Free energy of the spin-½ XY antiferromagnet on the dual bow-tie lattice at T = 3

The infinite dual bow-tie lattice has sites A, B and C in each cell (x,y). The bonds are A–B, A–B(1,0), A–C(0,−1), B–C, B–C(−1,0) and their translates, where a bare letter means cell 0. Each site has Pauli matrices X, Y, Z, and H is the sum of XᵢXⱼ + YᵢYⱼ over bonds. Bound f = −T ln tr e^(−H/T) per site.

Bounds are rounded outwards (lower ones down, upper ones up). Gaps and their scale Δ come from the printed numbers, and Δ is rounded up.

Cover the lattice with copies of a tile of N sites. The product of their Gibbs states gives Nf ≤ −T ln tr e^(−H_tile/T) + ⟨cut bonds⟩ (Gibbs–Bogoliubov). For a lower bound, put bonds related by H's symmetries in one class, and divide each coupling in the tile by the share of its class that the tiles keep. H is then the mean of that tiling's symmetric images, and as f is concave in H, Nf is at least the scaled tile's free energy.

The tile 1 = B, 2 = C, 3 = A(0,1) has these levels, with Sᶻ = ΣZᵢ/2.
Sᶻ = ±1/2: on ↑↑↓, ↑↓↑, ↓↑↑, [0, 2, 0; 2, 0, 2; 0, 2, 0] gives −2√2, 0, 2√2
Sᶻ = ±3/2: 0
The trace is 2e^(0.9428) + 4 + 2e^(−0.943) ≈ 9.913, and the cut bonds average zero, so f ≤ −2.2938. Scaling 1–2 by 4 makes the trace 2e^(2.74874) + 4 + 2e^(−2.749) ≈ 35.374, so f ≥ −3.5660.

These are the bounds from the most compact tiles found, with times that leave out that search.
N | bonds kept | f ≥ | f ≤ | time
3 | 2 of 5 | −3.5660 | −2.2938 | <0.01 s
6 | 6 of 10 | −2.9346 | −2.4033 | 0.01 s
9 | 10 of 15 | −2.8348 | −2.4331 | 0.06 s
12 | 15 of 20 | −2.7640 | −2.4773 | 2 s

Now order the sites by y, then x, then letter. Give each a shield, a few earlier sites, and let h be its bonds to earlier sites. By strong subadditivity, f is at least the mean over sites of ⟨h⟩ − T[S(site and shield) − S(shield)]. Each term alone is at least −T ln λmax(R), where R is e^(−h/T) traced over the site.
A has the earlier neighbour C(0,−1), and R = 2.231. Its shield then grows by C(−1,0), A(−1,0), C(1,−1), C(2,−1).
B has the earlier neighbours A, C(−1,0), A(−1,0), and R has eigenvalues 2.231 (×4), 2.744 (×2), 3.773 (×2). Its shield then grows by C(1,−1), C(2,−1).
C has the earlier neighbour B, and R = 2.231. Its shield then grows by A, C(1,−1), C(−1,0), C(2,−1).
So −ln(2.231 × 3.773 × 2.231) gives f ≥ −2.94. The Markov entropy decomposition instead minimizes that mean over density matrices that agree wherever their images under H's symmetries overlap, with shields grown to k sites. Its gap to the best tiling's f ≤ −2.4773 is given relative to Δ = 0.545, the most that the best lower bound lets f lie below −T ln 2.
k | unknown averages | f ≥ | gap/Δ | time
1 | 21 | −2.8212 | 63% | 0.2 s
2 | 23 | −2.7077 | 42% | 0.2 s
3 | 49 | −2.6461 | 31% | 0.1 s
4 | 150 | −2.6256 | 27% | 0.3 s
5 | 663 | −2.6239 | 27% | 2 s

These are some uncertified averages in the density matrices that attain those bounds, with a dash where none of them holds the sites.
average | k = 1 | k = 2 | k = 5
⟨XX⟩ on A, B | −0.432 | −0.375 | −0.317
⟨XX⟩ on A, C(0,−1) | −0.322 | −0.324 | −0.323
⟨XX⟩ on A, C(−1,0) | 0.561 | 0.213 | 0.107
⟨XX⟩ on C(0,−1), C(−1,0) | – | −0.464 | −0.041
⟨XX⟩ on A, A(−1,0) | 0.561 | 0.573 | 0.110
⟨XX⟩ on C(−1,0), A(−1,0) | 0.561 | 0.207 | 0.170

For comparison, the high-temperature series −T ln 2 − (5/3)T⁻¹ + (17/18)T⁻³ is no bound. It is set beside the bounds on f here.
T | k = 4 ≥ | tiles ≤ | series
12 | −8.457 | −8.421 | −8.456
6 | −4.436 | −4.364 | −4.432
3 | −2.626 | −2.477 | −2.600
3/2 | −2.052 | −1.748 | −1.871
3/4 | −2.016 | −1.567 | −0.503